Two qubits with YY coupling, and two modes with bond and anisotropic coupling

With Pauli matrices X, Y, Z and untruncated oscillators a and b, in units of a's quantum,
H = 0.5(Z₁ + Z₂) + 0.5Y₁Y₂ + a†a + 0.5b†b + 0.3Y₁Y₂(a + a†) + [(0.3(X₁ + X₂) + 0.15i(Y₁ + Y₂))b† + h.c.].
Bound the ground energy E from below, by sums of squares and by constraints on the ground state's moments.

Bounds are rounded outwards (lower ones down, upper ones up). Gaps and percentages come from the printed numbers, unless stated otherwise.

H is real and commutes with Z₁Z₂(−1)^(b†b) and the relabelling (2 → 1, 1 → 2). A Ritz state with up to 10 quanta gives E ≤ −1.393697, which is S ≈ 0.276 below the uncoupled level at −1.118. Dropping the squares A†A with A = 0.3Y₁Y₂ + a and 0.5A†A with A = 0.6(X₁ + X₂) + 0.3i(Y₁ + Y₂) + b leaves −0.54 + 0.68(Z₁ + Z₂) − 0.36X₁X₂ + 0.41Y₁Y₂, so E ≥ −2.1029, a gap of 2.6 S.

Any other squares A†A may be dropped too, if what remains acts on the qubits alone. Letting A combine a, a†, b, b† and qubit operators of the same symmetry gives −1.4677, closing 90% of that gap. Further terms in A, the best pair first, with the runners-up in brackets:
X₁X₂b and X₁X₂b†: −1.4496, 92% closed (in their place, the pair with Z₁Z₂b would reach about −1.4531 and that with Y₁Y₂b −1.4573).
(i(Y₁Z₂b + Z₁Y₂b)) and (i(Y₁Z₂b† + Z₁Y₂b†)): −1.4041, 99% closed (in their place, the pair with (X₁b + X₂b) would reach about −1.4242 and that with X₁X₂a −1.4476).
X₁X₂a and X₁X₂a†: −1.4019, 99% closed (in their place, the pair with Y₁Y₂a would reach about −1.4030 and that with (X₁b + X₂b) −1.4033).

Pruned and rounded, such a certificate is H = R + Σ Qᵢⱼvᵢ†vⱼ, with Q positive semidefinite and given by its lower triangle:
v = (Y₁Y₂, a),
Q = [0.091; 0.3, 1].
v = (X₁ + X₂, i(Y₁ + Y₂), X₁Z₂ + Z₁X₂, b, b†, X₁X₂b, X₁X₂b†),
Q = [0.199; −0.125, 0.15; 0.125, −0.025, 0.15; 0.107, −0.048, 0.049, 0.108; 0.043, −0.123, −0.049, 0, 0.142; 0.107, −0.049, 0.048, 0.099, 0, 0.108; 0.043, 0.049, 0.123, 0, −0.099, 0, 0.142].
Expanding reproduces H's terms with oscillators, here up to adjoints and relabelling:
X₁b: 0.107 + 0.043 + 0.107 + 0.043 = 0.3
iY₁b: 0.048 − 0.123 + 0.048 − 0.123 = −0.15
Y₁Y₂a: 0.3
a†a: 1
b†b: 0.108 + 0.142 + 0.108 + 0.142 = 0.5
X₁Z₂b: 0.049 − 0.049 + 0.049 − 0.049 = 0
X₁X₂b†b: 2·0.099 − 2·0.099 = 0
What remains is R = −1.373 − 0.1(X₁X₂ + Y₁Y₂ + Z₁Z₂), whose lowest eigenvalue gives E ≥ −1.473. This short version closes 89% of the first gap.

Allowing every A that is linear in the oscillators is the same as minimizing ⟨H⟩ over moments of degree 2 with all ⟨A†A⟩ ≥ 0, and gives −1.39394. An eigenstate also has ⟨[H, O]⟩ = 0, which that optimum violates. Of the most violated cases, these four gain most, with shares from unrounded bounds:
[H, X₁b] = −0.3 + 0.15Z₁ − 0.3X₁X₂ − 0.15iX₁Y₂ − 0.5X₁b + iY₁b − iZ₁Y₂b − 0.3(Z₁b² − Z₁b†b) − 0.6i(Z₁Y₂ab + Z₁Y₂a†b) has the mean 0.0018. Imposed alone, it closes 1.5% of what is left.
[H, X₁X₂a] = 0.3Z₁Z₂ − X₁X₂a + i(X₁Y₂a + Y₁X₂a) − 0.3(X₁Z₂ab − X₁Z₂b†a + Z₁X₂ab − Z₁X₂b†a) has the mean −0.0014. Imposed alone, it closes under 1% of what is left.
[H, iY₁b] = 0.15 − 0.3Z₁ − 0.3iY₁X₂ + 0.15Y₁Y₂ + X₁b − 0.5iY₁b − 0.6(Z₁b² + Z₁b†b) has the mean 0.0010. Imposed alone, it closes under 1% of what is left.
[H, Z₁Z₂a] = 0.3X₁X₂ − Z₁Z₂a + 0.3(X₁Z₂ab − X₁Z₂b†a + Z₁X₂ab − Z₁X₂b†a) − 0.6i(Y₁Z₂ab + Y₁Z₂b†a + Z₁Y₂ab + Z₁Y₂b†a) has the mean 9.4e-4. Imposed alone, it closes under 1% of what is left.
A ground state has ⟨O†[H, O]⟩ ≥ 0 as well, since O cannot lower its energy. The cases that limit the fourth moments are
O = a²: ⟨0.6Y₁Y₂a†²a + 2a†²a²⟩ ≤ 0.
O = ab: ⟨0.3(X₁a†b†a + X₂a†b†a) + 0.15i(Y₁a†b†a + Y₂a†b†a) + 0.3Y₁Y₂a†b†b + 1.5a†b†ab⟩ ≤ 0.
O = b²: ⟨0.6(X₁b†²b + X₂b†²b) + 0.3i(Y₁b†²b + Y₂b†²b) + b†²b²⟩ ≤ 0.

In the table O runs over the products whose commutator fits the degree, and ⟨Oᵢ†[H, Oⱼ]⟩ is a positive matrix. A row keeps the bound from a subset of its constraints if that came out higher.
constraints | moments | lower bound | gap/S | time
degree 2: squares | 44 | −1.39394 | 8.8e-4 | 20 ms
and [H, O] | 44 | −1.39383 | 4.8e-4 | 20 ms
and O†[H, O] | 44 | −1.39383 | 4.8e-4 | 40 ms
degree 4: squares alone | 189 | −1.39394 | 8.8e-4 | 0.1 s
and O†[H, O] for O = a², ab, b² | 189 | −1.393725 | 1.0e-4 | 0.1 s
and [H, O] | 189 | −1.393713 | 5.8e-5 | 0.2 s
and O†[H, O] | 189 | −1.393713* | 5.8e-5 | 0.5 s
*Proved, but the solver was too inaccurate to tell whether these constraints give more.
Squares of degree 4 alone gain nothing, as their quartic terms cannot cancel. The solver's residuals are bounded with the ground state's ‖aᵏψ‖ ≤ 0.3ᵏ and ‖bᵏψ‖ ≤ 1.8ᵏ, which follow from taking those powers for O. Maximizing ⟨H⟩ under the last row's constraints gives E ≤ −1.393666 with no trial state.

With ⟨H⟩ held below the Ritz bound, the sixth row encloses these moments of the equal mixture of ground states:
moment | first row's optimum (uncertified) | proved
⟨Z₁⟩ | −0.736 | [−0.7366, −0.7364]
⟨Y₁Y₂⟩ | −0.341 | [−0.3416, −0.3414]
⟨X₁b⟩ | −0.401 | [−0.3998, −0.3994]
⟨iY₁b⟩ | 0.136 | [0.1358, 0.1359]
⟨Y₁Y₂a⟩ | −0.110 | [−0.1094, −0.1092]
⟨a²⟩ | 0.033 | [0.0327, 0.0328]
⟨a†a⟩ | 0.017 | [0.0171, 0.0172]
⟨b†b⟩ | 0.248 | [0.2458, 0.2463]